Solvable potentials from below for a cosh-type well in three-dimensional hyperbolic space

(a) A particle in three-dimensional hyperbolic space of curvature −1 has H = −∇² + V with V = 4 cosh²r (ħ²/2m = 1), where r is the distance from a fixed point. E₀ < E₁ < … are its levels among radial states. Bound the first levels from below, each by its own solvable potential, and enclose the spacing E₁ − E₀.
(b) As in (a), with V = 9 cosh²r.

Bounds are rounded outwards (lower ones down, upper ones up). Percentages and bounds on E₁ − E₀ come from the rounded numbers as printed.

(a) Here ∇²ψ = ψ″ + 2ψ′ coth r, with weight sinh²r. Put y = sech²r ∈ (0, 1], so that y′ = −2y tanh r, tanh²r = 1 − y and V = 4/y.

By the min–max principle, V ≥ V₀ + C everywhere puts each level at least C above the matching level of V₀. The best V₀ can differ for each n.

Level n = 0. The Pöschl–Teller potential V₀ = −12y has levels eₙ = 1 − (2 − 2n)² for n < 1, and a continuum from 1. Since
  y(V − V₀ − 69/5) = 4 − 69y/5 + 12y² = 12(y − 23/40)² + 13/400 ≥ 0
min–max gives E₀ ≥ −3 + 69/5 = 54/5.

Level n = 1. The Pöschl–Teller potential V₀ = −30y has levels eₙ = 1 − (4 − 2n)² for n < 2, and a continuum from 1. Since
  y(V − V₀ − 175/8) = 4 − 175y/8 + 30y² = 30(y − 35/96)² + 19/1536 ≥ 0
min–max gives E₁ ≥ −3 + 175/8 = 151/8.

Level n = 2. The Pöschl–Teller potential V₀ = −56y has levels eₙ = 1 − (6 − 2n)² for n < 3, and a continuum from 1. Since
  y(V − V₀ − 119/4) = 4 − 119y/4 + 56y² = 56(y − 17/64)² + 25/512 ≥ 0
min–max gives E₂ ≥ −3 + 119/4 = 107/4.

Upper bounds. The eigenvalues of H on any two-dimensional subspace, its Ritz values, lie above E₀ and E₁ in turn. Take φ = sech⁴r and the orthogonal χ = (y − 2/3)φ. Matrix elements are taken as (g, Hh) = ∫(g′h′ + Vgh). Averaging over the normalized φ², ⟨yⁿ⁺¹⟩/⟨yⁿ⟩ = 2(n + 3)/(2n + 9), so ⟨1/y⟩ = 7/4, ⟨y⟩ = 2/3, ⟨y²⟩ = 16/33 and ⟨y³⟩ = 160/429. Then
  (φ, Hφ) = ⟨4/y + 16 − 16y⟩ = 7 + 16 − 32/3 = 37/3
  (φ, Hχ) = ⟨−8/(3y) − 20/3 + 104y/3 − 24y²⟩ = −14/3 − 20/3 + 208/9 − 128/11 = 14/99
  (χ, Hχ) = ⟨16/(9y) + 16/9 − 316y/9 + 68y² − 36y³⟩ = 28/9 + 16/9 − 632/27 + 1088/33 − 1920/143 = 3956/3861
  ‖χ‖² = ⟨4/9 − 4y/3 + y²⟩ = 4/9 − 8/9 + 16/33 = 4/99
The Ritz values solve (E − 37/3)(E − 989/39) = 49/99, so E₀ ≤ 245/13 − √((254/39)² + 49/99) < 12.3 and E₁ ≤ 245/13 + √((254/39)² + 49/99) < 25.4.

So 10.8 ≤ E₀ ≤ 12.3 and 18.8 ≤ E₁ ≤ 25.4, which gives 6.5 ≤ E₁ − E₀ ≤ 14.6. Numerically (not certified) the levels are 12.07, 23.80 and 37.78, so the lower bounds 10.8, 18.8 and 26.7 miss by 11%, 43% and 94% of the first spacing.

(b) Put y = sech²r ∈ (0, 1], so that y′ = −2y tanh r, tanh²r = 1 − y and V = 9/y.

Level n = 0. The Pöschl–Teller potential V₀ = −20y has levels eₙ = 1 − (3 − 2n)² for n < 3/2, and a continuum from 1. Since
  y(V − V₀ − 134/5) = 9 − 134y/5 + 20y² = 20(y − 67/100)² + 11/500 ≥ 0
min–max gives E₀ ≥ −8 + 134/5 = 94/5.

Level n = 1. The Pöschl–Teller potential V₀ = −42y has levels eₙ = 1 − (5 − 2n)² for n < 5/2, and a continuum from 1. Since
  y(V − V₀ − 116/3) = 9 − 116y/3 + 42y² = 42(y − 29/63)² + 19/189 ≥ 0
min–max gives E₁ ≥ −8 + 116/3 = 92/3.

Level n = 2. The Pöschl–Teller potential V₀ = −72y has levels eₙ = 1 − (7 − 2n)² for n < 7/2, and a continuum from 1. Since
  y(V − V₀ − 152/3) = 9 − 152y/3 + 72y² = 72(y − 19/54)² + 7/81 ≥ 0
min–max gives E₂ ≥ −8 + 152/3 = 128/3.

Upper bounds. Take φ = sech⁵r and the orthogonal χ = (y − 8/11)φ. Averaging over the normalized φ², ⟨yⁿ⁺¹⟩/⟨yⁿ⟩ = 2(n + 4)/(2n + 11), so ⟨1/y⟩ = 3/2, ⟨y⟩ = 8/11, ⟨y²⟩ = 80/143 and ⟨y³⟩ = 64/143. Then
  (φ, Hφ) = ⟨9/y + 25 − 25y⟩ = 27/2 + 25 − 200/11 = 447/22
  (φ, Hχ) = ⟨−72/(11y) − 101/11 + 585y/11 − 35y²⟩ = −108/11 − 101/11 + 4680/121 − 2800/143 = 153/1573
  (χ, Hχ) = ⟨576/(121y) + 16/121 − 6671y/121 + 1099y²/11 − 49y³⟩ = 864/121 + 16/121 − 53368/1331 + 87920/1573 − 3136/143 = 19720/17303
  ‖χ‖² = ⟨64/121 − 16y/11 + y²⟩ = 64/121 − 128/121 + 80/143 = 48/1573
The Ritz values solve (E − 447/22)(E − 2465/66) = 7803/25168, so E₀ ≤ 173/6 − √((281/33)² + 7803/25168) < 20.3 and E₁ ≤ 173/6 + √((281/33)² + 7803/25168) < 37.4.

So 18.8 ≤ E₀ ≤ 20.3 and 30.6 ≤ E₁ ≤ 37.4, which gives 10.3 ≤ E₁ − E₀ ≤ 18.6. Numerically (not certified) the levels are 20.11, 36.11 and 54.64, so the lower bounds 18.8, 30.6 and 42.6 miss by 8.2%, 34% and 75% of the first spacing.